A wire network of seven cells at flux 1/8 per square

1 2 · ·
3 4 4 5
3 6 4 ·
7 4 4 ·

Equal digits mark the unit squares of one cell, and thin wires follow the cells' outlines. With f = 1/8 flux quanta per square, bound the lowest eigenvalue λ of (−i d/ds − a)², where a is the vector potential along a wire and junctions are Kirchhoff. In a superconductor, λ sets the Little–Parks shift of Tc.

Bounds are rounded outwards (lower ones down, upper ones up). Percentages come from the printed bounds.

From the picture's lower left corner, the junctions are at A(1, 4), B(0, 3), C(1, 3), D(2, 3), E(3, 3), F(1, 2), G(3, 2), H(0, 1), I(1, 1), J(1, 0). A ring of length P whose flux is δ from an integer costs at least (2πδ/P)². Share out each wire's kinetic energy among rings:

cells enclosed | wires | P | flux | level | share | share×level ≥
1 | AB AC BC | 4 | 1/8 | π²/256 | 1/2 | 0.0192
2 | AC AD CD | 4 | 1/8 | π²/256 | 1/2 | 0.0192
3 | BC BH CF FI HI | 6 | 1/4 | π²/144 | 1/2 | 0.0342
4 | CD CF DE EG FI′ GJ IJ | 12 | 5/8 | π²/256 | 1/2 | 0.0192
5 | EG EG′ | 4 | 1/8 | π²/256 | 1/2 | 0.0192
6 | FI FI′ | 4 | 1/8 | π²/256 | 1/2 | 0.0192
7 | HI HJ IJ | 4 | 1/8 | π²/256 | 1/2 | 0.0192
1, 2, 3, 4, 5, 6, 7 | AB AD BH DE EG′ GJ HJ | 16 | 3/2 | π²/256 | 1/2 | 0.0192

No wire's shares may exceed 1 in all, and each wire collects share×level from every ring through it. The phase θ is for later.

wire | cells beside it | ℓ | θ = 2πf∫x dy | share used | cost per probability
AB | 1 | 2 | 0 | 1 | 0.0192 + 0.0192 = 0.0384
AC | 1, 2 | 1 | −π/4 | 1 | 0.0192 + 0.0192 = 0.0384
AD | 2 | 2 | −π/2 | 1 | 0.0192 + 0.0192 = 0.0384
BC | 1, 3 | 1 | 0 | 1 | 0.0192 + 0.0342 = 0.0534
BH | 3 | 2 | 0 | 1 | 0.0342 + 0.0192 = 0.0534
CD | 2, 4 | 1 | 0 | 1 | 0.0192 + 0.0192 = 0.0384
CF | 3, 4 | 1 | −π/4 | 1 | 0.0342 + 0.0192 = 0.0534
DE | 4 | 1 | 0 | 1 | 0.0192 + 0.0192 = 0.0384
EG | 4, 5 | 1 | −3π/4 | 1 | 0.0192 + 0.0192 = 0.0384
EG′ | 5 | 3 | −π | 1 | 0.0192 + 0.0192 = 0.0384
FI | 3, 6 | 1 | −π/4 | 1 | 0.0342 + 0.0192 = 0.0534
FI′ | 4, 6 | 3 | −π/2 | 1 | 0.0192 + 0.0192 = 0.0384
GJ | 4 | 4 | −3π/2 | 1 | 0.0192 + 0.0192 = 0.0384
HI | 3, 7 | 1 | 0 | 1 | 0.0342 + 0.0192 = 0.0534
HJ | 7 | 2 | 0 | 1 | 0.0192 + 0.0192 = 0.0384
IJ | 4, 7 | 1 | −π/4 | 1 | 0.0192 + 0.0192 = 0.0384

The cheapest wire bounds the whole, so λ ≥ 0.0384, set by AB, AC, AD, CD, DE, EG, EG′, FI′, GJ, HJ and IJ. From above, London's trial state has constant modulus. If its phase winds (0, 0, 0, 1, 0, 0, 0) times around the cells, its loop currents 2πj obey Kirchhoff's equations, with lengths as resistances and winding − flux as the source:

4j₁ − j₂ − j₃ = −1/8
−j₁ + 4j₂ − j₄ = −1/8
−j₁ + 6j₃ − j₄ − j₆ − j₇ = −1/4
−j₂ − j₃ + 12j₄ − j₅ − 3j₆ − j₇ = 1 − 5/8
−j₄ + 4j₅ = −1/8
−j₃ − 3j₄ + 4j₆ = −1/8
−j₃ − j₄ + 4j₇ = −1/8

Thus j ≈ (−0.058930, −0.044843, −0.065875, 0.004557, −0.030111, −0.044301, −0.046579), and Σj×(right side) ≈ 0.04627. Times 4π², over the total length 27, this gives λ ≤ 0.06766. The windings (0, 0, 1, 1, 0, 0, 0) give the next-lowest value, 0.1824.

Solving on each wire gives an exact count. The levels below k² number Σ⌊kℓ/π⌋ plus the negative pivots of the Hermitian matrix with diagonal Σ cot kℓ and off-diagonals −Σexp(iθ)/sin kℓ.

Here every kℓ is below π, so only the pivots count.

k | pivots, A to J | count
0.2448 | 7.76, 7.17, 10.3, 6.71, 6.57, 6.60, 1.37, 6.43, 6.19, 0.0013 | 0
0.2449 | 7.75, 7.17, 10.3, 6.70, 6.57, 6.60, 1.37, 6.42, 6.18, −0.0042 | 1

The count gives 0.059927 ≤ λ ≤ 0.059977. The rings reach 64% of that upper bound, and London's exceeds it by 13%.

The three methods at this and other fields:

flux f | rings' bound, best shares | λ | London's bound | windings
1/20 | 0.0146 | 0.0349 to 0.0350 | 0.0374 | (0, 0, 0, 0, 0, 0, 0)
1/10 | 0.0250 | 0.0501 to 0.0502 | 0.0526 | (0, 0, 0, 1, 0, 0, 0)
1/8 | 0.0385 | 0.059927 to 0.059977 | 0.0677 | (0, 0, 0, 1, 0, 0, 0)
1/5 | 0.0430 | 0.109 to 0.110 | 0.140 | (0, 0, 1, 1, 0, 0, 0)
3/10 | 0.0571 | 0.159 to 0.160 | 0.194 | (0, 0, 1, 2, 0, 0, 0)
2/5 | 0.0511 | 0.226 to 0.227 | 0.355 | (0, 0, 1, 3, 0, 0, 0)
1/2 | 0.0685 | 0.244 to 0.245 | 0.424 | (0, 1, 1, 2, 1, 1, 0)